Stability against breakup of charges (+3, −1, −1, −2) of masses (10, 1, 1, 1)

Four point charges move in continuous three-dimensional space, with H = Σ pᵢ²/2mᵢ + Σᵢ<ⱼ qᵢqⱼ/rᵢⱼ and ħ = 1. Particles 1 to 4 have charges +3, −1, −1, −2 and masses 10, 1, 1, 1. E is the bottom of the spectrum, at zero total momentum, with identical particles symmetric in space. Labels such as 12 name groups of particles. Is there a bound state, and by how much?

All bounds are rounded outwards (lower ones down, upper ones up). Percentages come from the printed numbers and, except the first trial function's, are rounded down.

By the HVZ theorem the continuum starts at the lowest breakup into two fragments. A trial energy proves binding only against lower bounds on those. A fragment with no attraction counts as 0, and a pair with attraction −g/r and ν = 1/mᵢ + 1/mⱼ has −g²/(2ν). Triples are bounded below by a verified local energy (Barta) or by their pairs. Upper bounds come from Gaussians or from their own breakups. Rounded outwards:
12, 13: g = 3, ν = 1.1, energy [−4.0910, −4.0909]
14: g = 6, ν = 1.1, energy [−16.3637, −16.3636]
123: [−6.6147, −6.6037], at least 61% below its pair 12
124, 134: [−16.9941, −16.9595], at least 3.6% below its pair 14

The breakups, up to symmetry, are:
fragments | their charges | energy
124 + 3 | 0, −1 | [−16.9941, −16.9595]
14 + 23 | +1, −2 | [−16.3637, −16.3636]
123 + 4 | +1, −2 | [−6.6147, −6.6037]
12 + 34 | +2, −3 | [−4.0910, −4.0909]
234 + 1 | −4, +3 | 0
The lowest is 124 + 3.

A first trial function is exp(−Σ aᵢⱼrᵢⱼ²), with a₁₂ = a₁₃ = 0.11, a₁₄ = 8.4 and the rest zero. Its kinetic energy is (3/2)Σaν ≈ (3/2)(2 × 0.11 × 1.1 + 8.4 × 1.1) ≈ 14.22. Each ⟨1/r⟩ is √(8/(πΩ)), where Ω is the pair's resistance in a network of conductances aᵢⱼ: Ω₁₂ = Ω₁₃ = 9.091, Ω₁₄ = 0.1190, Ω₂₃ = 18.18, Ω₂₄ = Ω₃₄ = 9.210. The potential energy is −6 × 0.5293 − 6 × 4.626 + 0.3743 + 4 × 0.5258 ≈ −28.45. The total, about −14.23, is 16% short of −16.9941.

Sums of such Gaussians, symmetrized and with every aᵢⱼ locally optimized as a random search adds terms, under a growing cap on their widths, give in ball arithmetic the upper bounds U. Margins are relative, and rounded down.
Gaussians | U | margin below −16.9941 | below −16.9595 (no proof) | seconds
1 | −14.31 | −15.8% | −15.7% | 0.03
3 | −16.69 | −1.79% | −1.59% | 0.09
8 | −16.92 | −0.437% | −0.233% | 0.3
20 | −16.9726 | −0.127% | 0.0772% | 0.8
60 | −16.9889 | −0.0306% | 0.173% | 2.4
200 | −16.9904 | −0.0218% | 0.182% | 13

The best U is 0.031 below the fragments' own upper bound, but two upper bounds prove nothing. Binding stays unproved until 124 + 3 can be shown to lie above −16.9904. A separate splitting of H into triples gives E ≥ −17.148, so the binding energy is at most 0.189.

In the last trial state (⟨1/r⟩ is rounded so as to raise the energy, and ⟨r⟩ is uncertified):
pairs | qᵢqⱼ | ⟨1/r⟩ | ⟨r⟩ | ⟨r⟩ of the pair alone
12, 13 | −3 | 0.84622 | 2.44 | 0.550
14 | −6 | 5.3933 | 0.279 | 0.275
23 | +1 | 0.36066 | 3.97 | –
24, 34 | +2 | 0.77397 | 2.47 | –